Be₂⁷⁺ at a bond length of 15, lowest δg state: a short moment bootstrap, with its complete proof

An electron moves around two fixed nuclei on the z axis: A, of charge 4, at z = −7.5, and B, of charge 4, at z = 7.5. Its distances are a from A and b from B. E is the lowest level with angular momentum 2 about the z axis. In atomic units, without the constant Coulomb energy between A and B,
  H = −∇²/2 + V, with V = −4/a − 4/b.
A large variational calculation gives E ≈ −1.153731 (computed), and the continuum for this symmetry starts at 0. The task is to bound E from both sides without a basis set, by a proof that can be checked by hand.

Use the prolate spheroidal coordinates λ = (a + b)/15 and μ = (a − b)/15, and let p = λ² − μ², so that λ ≥ 1, −1 ≤ μ ≤ 1 and V = −16λ/(15p). The lowest state is unique and has no nodes beyond those that its symmetry forces, so it is χ times a function of λ and μ that is even in μ, where χ = (x + iy)². As ∇²χ = 0, ∇²(χf) = χΔf, where Δf = ∇²f + 2∇χ·∇f/χ. Then
  |∇λ|² = 4(λ² − 1)/(225p), |∇μ|² = 4(1 − μ²)/(225p), ∇λ·∇μ = 0, Δλ = 8λ/(75p), Δμ = −8μ/(75p).

Let ψ be the lowest state, ⟨X⟩ the mean of X with weight |ψ|², and g = ∇ ln(ψ/χ). For any function f, ⟨f(H − E)⟩ = 0, which after integrating by parts reads
  ⟨f|g|²/2 + f(V − E) − Δf/4⟩ = 0.
For any vector field Y, integrating by parts gives
  ⟨Y·g + div Y/2⟩ = 0,
where div includes the weight |χ|², so that div(h∇v) = ∇h·∇v + hΔv. Here Y and ∇f must stay bounded near the charges, have no jumps, and grow at most like a power, so that no boundary term is left. The bootstrap keeps a few of these identities, forgets that they come from a wave function, and allows any probability distribution of the configuration and of g that satisfies them. The bound is the lowest energy of any allowed distribution. An identity that this distribution already satisfies can't improve it alone. One that it violates may not either, if other distributions tie with it. To prove a bound, add the identities with multipliers, so that f and Y become sums. Completing the square in g gives
  ⟨f(V − E) − Δf/4 + div Y/2 − |Y|²/(2f)⟩ ≤ 0, provided that f ≥ 0.
So if the function in these brackets is nowhere negative with E₀ in place of E, then (E − E₀)⟨f⟩ ≥ 0, and E ≥ E₀. “Proved” means that this was verified rigorously for all configurations by Bernstein subdivision. Proved bounds are rounded outwards, the window comes from the printed bounds, and its percentage is rounded up. Limits are for ε → 0⁺, and a vanishing probability can still add to a mean that is large there. The distributions are rounded, so they meet even the kept identities only to within about 3% of their terms.

Each round scans a list of 8 simple identities for single additions, taking each f with its matching Y. It also looks for groups, by adding all the identities up to some degree and, if they gain, dropping the least useful in turn. It sets aside additions that gain too little, are numerically doubtful, or would make more than 6 identities in all. Of the rest it keeps the one with the largest estimate of ln(old gap/new gap)/(n + 1), even if another has a better bound. Here n is the number of identities added, and the gap is to the computed E. Any other additions shown are picked afterwards, and only if their bounds are worse and don't nearly tie. The tests on the distributions also come afterwards, and play no part in the choice.

Start with (1) and (2):
  (1) f = 1: ⟨|g|²⟩/2 − 16⟨λ/p⟩/15 − E = 0.
  (2) Y = ∇λ: ⟨∇λ·g⟩ + 4⟨λ/p⟩/75 = 0.
With f = 1 and Y = 20∇λ, E ≥ −3.6 is proved.
The allowed distribution with the lowest energy is about this one (computed), which no wave function has:
  probability 1 at λ = 1.5, μ = 1 (on the axis, 3.8 from B), with g = −20∇λ
  probability 11ε at λ = 1 + ε, μ = 1 (at B), with g = −20∇λ

Round 1. Some of the candidate identities, tested on this distribution with E = −3.6:
  (3) Y = μ∇μ: ⟨μ∇μ·g⟩ + 2⟨1/p⟩/225 − 14⟨μ²/p⟩/225 = 0.
    Here the left side is 0 + 0.056 − 0.392 ≈ −0.336.
  (4) f = λ: ⟨λ|g|²⟩/2 − 2⟨λ/p⟩/75 − 16⟨λ²/p⟩/15 − E⟨λ⟩ = 0.
    Here the left side is 5.33 − 0.18 − 7.79 + 5.40 ≈ 2.76.
  (5) Y = λ∇λ: ⟨λ∇λ·g⟩ + 14⟨λ²/p⟩/225 − 2⟨1/p⟩/225 = 0.
    Here the left side is −0.533 + 0.454 − 0.056 ≈ −0.135.
Adding identities to those kept so far would give (computed):
  (3): E ≥ −1.20
  (4) and (5): no gain (meaning under about 1% of what is left to gain)
Keep (3). With f = 1 and Y = 10.5∇λ − 11μ∇μ, E ≥ −1.197 is proved.
The allowed distribution with the lowest energy is about this one (computed), which no wave function has:
  probability 1 at λ = 1.153, μ = 0.86 (2.2 from B), with g = −10.5∇λ + 9.46∇μ

Round 2. Some of the candidate identities, tested on this distribution with E = −1.197:
  (6) Y = μ²∇λ: ⟨μ²∇λ·g⟩ + 4⟨λμ²/p⟩/75 = 0.
    Here the left side is −0.0771 + 0.0771 ≈ 0.0000.
  (4) as above.
    Here the left side is 1.04 − 0.05 − 2.40 + 1.38 ≈ −0.03.
  (5) as above.
    Here the left side is −0.120 + 0.140 − 0.015 ≈ 0.005.
  (7) f = μ²: ⟨μ²|g|²⟩/2 − 2⟨1/p⟩/225 + 14⟨μ²/p⟩/225 − 16⟨λμ²/p⟩/15 − E⟨μ²⟩ = 0.
    Here the left side is 0.66 − 0.02 + 0.08 − 1.54 + 0.89 ≈ 0.07.
Adding identities to those kept so far would give (computed):
  (4) and (5): E ≥ −1.195
  (6) and (7): E ≥ −1.162
Keep (6) and (7). Leaving one of them out would give, for example (computed):
  (6) alone: no gain
  (7) alone: E ≥ −1.190
With none left out, the optimum is near f = 1 + 0.968μ² and Y = (10.3 + 9.94μ²)∇λ − 18.4μ∇μ.
One more round was tried, but did not end in a better proved bound. The best bound proved along the way, by Bernstein subdivision, is E ≥ −1.1627, with f = 1 + 0.97μ² and Y = (10.3 + 10μ²)∇λ − 18.4μ∇μ.

No short proof is found for E₀ = −1.163, so settle for E₀ = −1.166. Try larger and larger scales for the multipliers, rounding them to whole numbers one at a time and optimizing the rest again. The shortest proof found has f = 10 + 10μ² and Y = (105 + 99μ²)∇λ − 187μ∇μ. Then
  Δf = 16(1 − 7μ²)/(45p)
  div Y = (748(7μ² − 1) + 72λ(35 + 33μ²))/(225p)
  |Y|² = 4(105 + 99μ²)²(λ² − 1)/(225p) + 139876μ²(1 − μ²)/(225p)
  U = f(V − E₀) − Δf/4 + div Y/2 = (5247p(1 + μ²) − 4(197 + 570λ − 1379μ² + 606λμ²))/(450p)
No term of f is negative, so it remains to show that 2fU ≥ |Y|². Multiply by D = 225(λ² − μ²), which is positive:
  2DU = −788 − 2280λ + 5247λ² + 269μ² − 2424λμ² + 5247λ²μ² − 5247μ⁴
  D|Y|² = −44100 + 44100λ² + 56716μ² + 83160λ²μ² − 179080μ⁴ + 39204λ²μ⁴
  N = D(2fU − |Y|²) = 36220 − 22800λ + 8370λ² − 61906μ² − 47040λμ² + 21780λ²μ² + 129300μ⁴ − 24240λμ⁴ + 13266λ²μ⁴ − 52470μ⁶
N/(Df²) is lowest near λ = 1.2, μ = 0.79, so try simple squares, including some that are small there, along with factors that can't be negative in any configuration, and choose among them by linear programming:
  N = μ²(370 + 83μ²)(9 − 8λ)² + (1 − μ²)(5 − 8μ²)²(6216 + 181λ²)/8 + 2(3 − 2λ − μ²)²(899 + 362μ⁴) + (1 − μ²)(3λ² + 4560μ⁴ + 5792μ⁶)/8 + 4(153 + 119μ² + 450μ⁴ + 362μ⁶)(λ − 1)² + 1 + 21μ² + 5μ⁴
In the final forms, every term is a product of squares and of factors that are nonnegative in the allowed ranges, so N ≥ 0 everywhere, and E ≥ −1.166.

For an upper bound, try ψ = χP exp(−S), with S = αλ and P a polynomial. With the parameters optimized (computed), a constant polynomial gives −0.7831. Add up to three more terms, one at a time, for as long as each closes at least 5% of the gap to the computed E and leaves the working short.
For the first of them, seven candidates are tried. The best, and a few of those that do clearly worse, would give:
  μ⁴: −1.0769
  λ²: −0.7831
  λ³: −0.7831
  λ²μ²: −0.9656
  λ: −0.7831
Keep μ⁴.
The other six are tried for the next term, and are listed in the same way:
  μ²: −1.0978
  λ²: −1.0769
  λ²μ²: −1.0943
  λ: −1.0769
  λ³: −1.0769
Keep μ².
The other five are tried for the next term. The best, λ²μ², would give −1.0978, which gains too little, so it is not kept.

Take S = 10λ and P = 1 + 76μ⁴ − 16μ². By the variational principle E ≤ ⟨WP² + |∇P|²/2⟩/⟨P²⟩, where ⟨X⟩ is now the mean of X with weight |χ|² exp(−2S). Here
  W = V + ΔS/2 − |∇S|²/2 = 8(5 − 3λ − 5λ²)/(45p)
  P² = 1 − 32μ² + 408μ⁴ − 2432μ⁶ + 5776μ⁸
  |∇P|²/2 = 512(4μ² − 80μ⁴ + 437μ⁶ − 361μ⁸)/(225p)
The volume element times |χ|² is proportional to (1 − μ²)²(λ² − 1)²(λ² − μ²), with μ from 0 to 1 and λ from 1 to ∞. Every integrand is then a polynomial times exp(−kλ), and the integrals Aₙ of λⁿ exp(−kλ) obey Aₙ = A₀ + nAₙ₋₁/k.
With the exact means, ⟨P²⟩ ≈ 17.9685 and ⟨WP² + |∇P|²/2⟩ ≈ −19.6679, which proves E ≤ −1.0945.

Together, −1.166 ≤ E ≤ −1.0945, a window of 0.0715. The continuum for this symmetry starts at 0, so the state is bound, and the window is at most 6.6% of its binding energy.